How small can W²¹⁺ be?

W²¹⁺ (iodine-like tungsten) has 53 electrons and a fixed nucleus, with H = Σᵢ(−½∇ᵢ² − 74/rᵢ) + W (continuum, nonrelativistic, atomic units), where W sums 1/rᵢⱼ over 1378 pairs. What do bounds on energies prove about ⟨Σrᵢ⟩, ⟨Σrᵢ²⟩ and ⟨Σ1/rᵢ²⟩ in an exact ground state, of energy E?

Bounds are rounded outwards (lower ones down, upper ones up), as are the two percentages that pin ⟨Σ1/rᵢ²⟩. The gap and percentages come from the printed numbers.

The Hartree–Fock determinant [Kr] 4d¹⁰ 4f⁷ ⁸S° gives E ≤ −15113. So for an observable A and any number t, a lower bound L on H + tA gives, in the ground state, t⟨A⟩ ≥ L − E ≥ L + 15113. Smearing the 53 electrons to Gaussians of width s lowers their repulsion, and their difference from a screening charge (charges q shaped like exp(−r²/a²)) has a positive Coulomb energy. Dropping that square gives Onsager's inequality W ≥ Σᵢu(rᵢ) − D, with u(r) = maxₛ[Σq erf(r/√(a² + s²))/r − 1/(√(2π)s)] and D = ΣΣqq′/√(π(a² + a′²)). That leaves independent electrons, whose lowest levels we add up. At t = 0, (q, a) = (1.7, 0.02), (6.1, 0.056), (16.4, 0.15), (28.6, 0.4) gives D ≤ 4826.82 (the unrounded sum of self-energies near 57.6, 265, 715, 816 and cross terms near 197, 208, 137, 705, 487, 1239). At a few radii, with one term for each Gaussian and the smeared electron's self-energy last, adding the terms as rounded:

r | best s | u(r) | screened charge 74 − ru
0.01 | 0.014 | 74 + 118 + 123 + 81 − 28 = 368 | 70.3
0.02 | 0.016 | 62 + 114 + 122 + 81 − 25 = 354 | 66.9
0.05 | 0.025 | 33.1 + 91.6 + 117.4 + 80.1 − 16.0 = 306.2 | 58.7
0.1 | 0.040 | 17.0 + 58.6 + 104.6 + 78.7 − 10.0 = 248.9 | 49.1
0.2 | 0.066 | 8.5 + 30.5 + 75.1 + 73.6 − 6.0 = 181.7 | 37.7
0.5 | 0.15 | 3.40 + 12.20 + 32.77 + 51.60 − 2.66 = 97.31 | 25.3
1 | 0.37 | 1.70 + 6.10 + 16.39 + 28.33 − 1.08 = 51.44 | 22.6

Lower bounds on the filled levels of −½∇² − 74/r + u are 1s² −2386.26, 2s² −414.55, 2p⁶ −399.50, 3s² −113.06, 3p⁶ −105.91, 3d¹⁰ −92.33, 4s² −39.74, 4p⁶ −36.63, 4d¹⁰ −30.88, 4f⁷ −23.24, so E ≥ −10554.24 − 4826.82 ≥ −15382. That gap, 269 or 1.8% of the upper bound's size, gets divided by t, so t can't be small, while a large t distorts the atom.

The virial theorem puts the kinetic energy at T ≤ 15382. Hardy's inequality gives ⟨Σ1/rᵢ²⟩ ≤ 8T ≤ 123056. Filling oscillator shells, 2 × 1.5 + 6 × 2.5 + 12 × 3.5 + 20 × 4.5 + 13 × 5.5 = 221.5, gives ⟨Σrᵢ²⟩ ≥ 221.5²/2T ≥ 1.59. Filling hydrogenic ones gives ⟨Σ1/rᵢ⟩ ≤ 2√((2/2 + 8/8 + 18/18 + 25/32)T) ≤ 483, so ⟨Σrᵢ⟩ ≥ 53²/483 ≥ 5.8. Adding tA to the one-electron potential, and refitting the screening, gives, around the best t:

A | t | L | ⟨A⟩
Σ1/rᵢ² | −0.015 | −15842 | ≤ 48600
Σ1/rᵢ² | −0.03 | −16374 | ≤ 42034
Σ1/rᵢ² | −0.07 | −18387 | ≤ 46772
Σ1/rᵢ² | 0.03 | −14615 | ≥ 16600
Σ1/rᵢ² | 0.07 | −13809 | ≥ 18628
Σ1/rᵢ² | 0.15 | −12626 | ≥ 16580
Σrᵢ | 100 | −13964 | ≥ 11.4
Σrᵢ | 200 | −12705 | ≥ 12.0
Σrᵢ | 500 | −9406 | ≥ 11.4
Σrᵢ² | 150 | −14598 | ≥ 3.43
Σrᵢ² | 300 | −13995 | ≥ 3.72
Σrᵢ² | 700 | −12739 | ≥ 3.39

With the term 300r², (q, a) = (1.5, 0.019), (4.8, 0.051), (13, 0.12), (33.7, 0.28) gives D ≤ 5745.17 and, per electron, the lower bounds 1s² −2356.25, 2s² −383.95, 2p⁶ −368.96, 3s² −78.40, 3p⁶ −71.82, 3d¹⁰ −59.53, 4s² 20.67, 4p⁶ 22.89, 4d¹⁰ 26.03, 4f⁷ 26.96, so H + tA ≥ −8249.48 − 5745.17 ≥ −13995. Hence ⟨Σrᵢ²⟩ ≥ (−13995 + 15113)/300 ≥ 3.72.

With the term 200r, (q, a) = (1.6, 0.019), (5.1, 0.053), (12.9, 0.12), (33.3, 0.28) gives D ≤ 5781.69 and, per electron, the lower bounds 1s² −2348.30, 2s² −367.47, 2p⁶ −354.16, 3s² −51.17, 3p⁶ −45.36, 3d¹⁰ −34.82, 4s² 49.23, 4p⁶ 51.45, 4d¹⁰ 54.86, 4f⁷ 57.26, so H + tA ≥ −6922.62 − 5781.69 ≥ −12705. Hence ⟨Σrᵢ⟩ ≥ (−12705 + 15113)/200 ≥ 12.0.

The term −0.03/r² lowers the effective l of s states to √(¼ − 0.06) − ½ = −0.064. Then (q, a) = (1.7, 0.018), (5.5, 0.054), (16.3, 0.14), (29.4, 0.4) gives D ≤ 4856.60 and, per electron, the lower bounds 1s² −2765.84, 2s² −453.98, 2p⁶ −410.37, 3s² −121.99, 3p⁶ −108.48, 3d¹⁰ −93.58, 4s² −42.12, 4p⁶ −37.30, 4d¹⁰ −31.21, 4f⁷ −23.49, so H + tA ≥ −11517.09 − 4856.60 ≥ −16374. Hence ⟨Σ1/rᵢ²⟩ ≤ (−16374 + 15113)/(−0.03) ≤ 42034.

For comparison, per electron in the determinant's (not canonical) orbitals:

subshell | ⟨1/r²⟩ | ⟨r⟩ | ⟨r²⟩
1s | 10818 | 0.0205 | 0.000560
2s | 1202 | 0.0864 | 0.00875
2p | 402 | 0.0731 | 0.00647
3s | 270 | 0.219 | 0.0546
3p | 90.2 | 0.209 | 0.0505
3d | 52.1 | 0.183 | 0.0392
4s | 70.9 | 0.473 | 0.251
4p | 23.5 | 0.477 | 0.257
4d | 12.8 | 0.481 | 0.265
4f | 7.44 | 0.475 | 0.262
sum over all 53 | 28517 | 16.1 | 7.39

So ⟨Σ1/rᵢ²⟩, of which 1s supplies 76%, is pinned between 65% and 148% of the determinant's value. The bound on ⟨Σrᵢ⟩ reaches 75% (from T alone, 36%), and that on ⟨Σrᵢ²⟩, of which 4d supplies 36%, reaches 50% (from T alone, 22%). Neither gets an upper bound, since for t < 0 the energy is unbounded below.